Bounds on the magnetization curve of the spin-1/2 Heisenberg antiferromagnet on the kagome lattice with centred triangles, J = (1, 1)

Spins 1/2 sit on the infinite kagome lattice with centred triangles. Its 2D cell has five sites (A1 to A3, B1, B2), and A2(0,1) is A2 shifted by (0,1) cells. Each cell's twelve bonds form two symmetry classes:
class 1, J₁ = 1: A1–A2, A1–A2(0,1), A1–A3, A1–A3(−1,1), A2–A3, A2–A3(−1,0) (making a connected net)
class 2, J₂ = 1: A1–B1, A1–B2(0,1), A2–B1, A2–B2, A3–B1, A3–B2(1,0) (spokes, making a connected net)
H = Σ J Sᵢ·Sⱼ − h Σ Sᶻᵢ counts each bond once, with ħ = 1. Bound the ground-state energy per site e at every h ≥ 0, and the field h* at which all spins become polarized.

Decimal bounds and ranges are rounded outwards (lower ends down, upper ends up). Gaps come from the rounded bounds.

Let c₁, c₂ be the mean of ⟨S·S⟩ over each class, and m that of ⟨Sᶻ⟩, which by site letter is m = (3/5)m(A) + (2/5)m(B). Then e = (6/5)c₁ + (6/5)c₂ − hm. A piece with total spin T has Tᶻ ≤ T, so any rising line under its levels, plotted against T, is an operator inequality in Tᶻ. Averaged over the piece's symmetry copies, it holds for these means in any state. S₁, S₂, … are a piece's spins as listed, and a sum of spins shares its letter with its quantum number.

The bond A1–A2 has levels −3/4, 1/4 at T = 0, 1, so c₁ ≥ max[−3/4, 2m(A) − 3/4].
The bond A1–B1 likewise gives c₂ ≥ max[−3/4, m(A) + m(B) − 3/4].
(a) On the tetrahedron {A1, A2, A3, B1}, T = S₁+S₂+S₃+S₄ gives S₁·S₂ + S₁·S₃ + S₁·S₄ + S₂·S₃ + S₂·S₄ + S₃·S₄ = (1/2)T(T+1) − 3/2. Its lowest level for each T is −3/2, −1/2, 3/2 at T = 0, 1, 2, and Tᶻ averages to 3m(A) + m(B). So
  3c₁ + 3c₂ ≥ max[−3/2, 3m(A) + m(B) − 3/2, 6m(A) + 2m(B) − 5/2].

Minimizing e under these, with c₁ ≤ 1/4, c₂ ≤ 1/4, |m(A)| ≤ 1/2 and |m(B)| ≤ 1/2, gives a broken line:
h | optimal c₁, c₂ | optimal m(A), m(B) | e ≥
0 to 2 | −1/12, −5/12 | −1/6, 1/2 | −3/5 − (1/10)h
2 to 4 | −1/12, −1/12 | 1/6, 1/2 | −1/5 − (3/10)h
above 4 | 1/4, 1/4 | 1/2, 1/2 | 3/5 − (1/2)h
As e is concave in h, and its slope is at least −1/2, only the corners need proof, each by a positive combination of the inequalities:
  h = 0: e = (6/5)(c₁ + c₂) ≥ −3/5
  h = 2: e = (2/5)(−m(B)) + (2/5)(3c₁ + 3c₂ − 3m(A) − m(B)) ≥ −1/5 − 3/5 = −4/5
  h = 4: e = (4/5)(−m(B)) + (2/5)(3c₁ + 3c₂ − 6m(A) − 2m(B)) ≥ −2/5 − 1 = −7/5

Trial states give upper bounds. In the cone state the spins have azimuth 0° at A1, 0° at A2, 180° at A3, 180° at B1, 180° at B2 in every cell, and one polar angle θ. So e ≤ −(1/5) sin²θ + (3/5) cos²θ − (1/2)h cos θ, which is least at cos θ = (5/16)h, up to 1.
State 1 has A1 and A2 down and the rest up: c₁ = −1/12, c₂ = −1/12 and m = 1/10, so e ≤ −1/5 − (1/10)h.
State 2 has A1 down and the rest up: c₁ = −1/12, c₂ = 1/12 and m = 3/10, so e ≤ −(3/10)h.
State 3 has all spins up: c₁ = 1/4, c₂ = 1/4 and m = 1/2, so e ≤ 3/5 − (1/2)h.

The pieces are added one at a time below. Gaps are relative to 0.200, the size of the trial energy at h = 0. The last column is what the inequalities allow once e is at most the trial energy, before that is rounded.
h | e ≥ from bonds | with (a) | e ≤ | gap | m over its saturated value
0 | −1.800 | −0.600 | −0.200 (state 1) | 200% | ≤ 0.60
1 | −1.800 | −0.700 | −0.300 (state 2) | 200% | ≤ 0.74
2 | −1.800 | −0.800 | −0.600 (state 2) | 100% | ≤ 0.80
3 | −1.800 | −1.100 | −0.903 (cone) | 99% | 0.20 to 1.00

Above h = 4 the lower bound equals the polarized state's energy, so h* ≤ 4. The cone is lower than that state up to h = 16/5. Small tilts εu, with u = 1, 0, −1, 0, 0 on A1, A2, A3, B1, B2, do better. As Σ(uᵢ − uⱼ)² is 12 and 4 by class, they change a cell's energy by ε²/2 times hΣSᵢuᵢ² − ΣJSᵢSⱼ(uᵢ − uⱼ)² = h − 4, which is negative for h < 4. So h* = 4 exactly.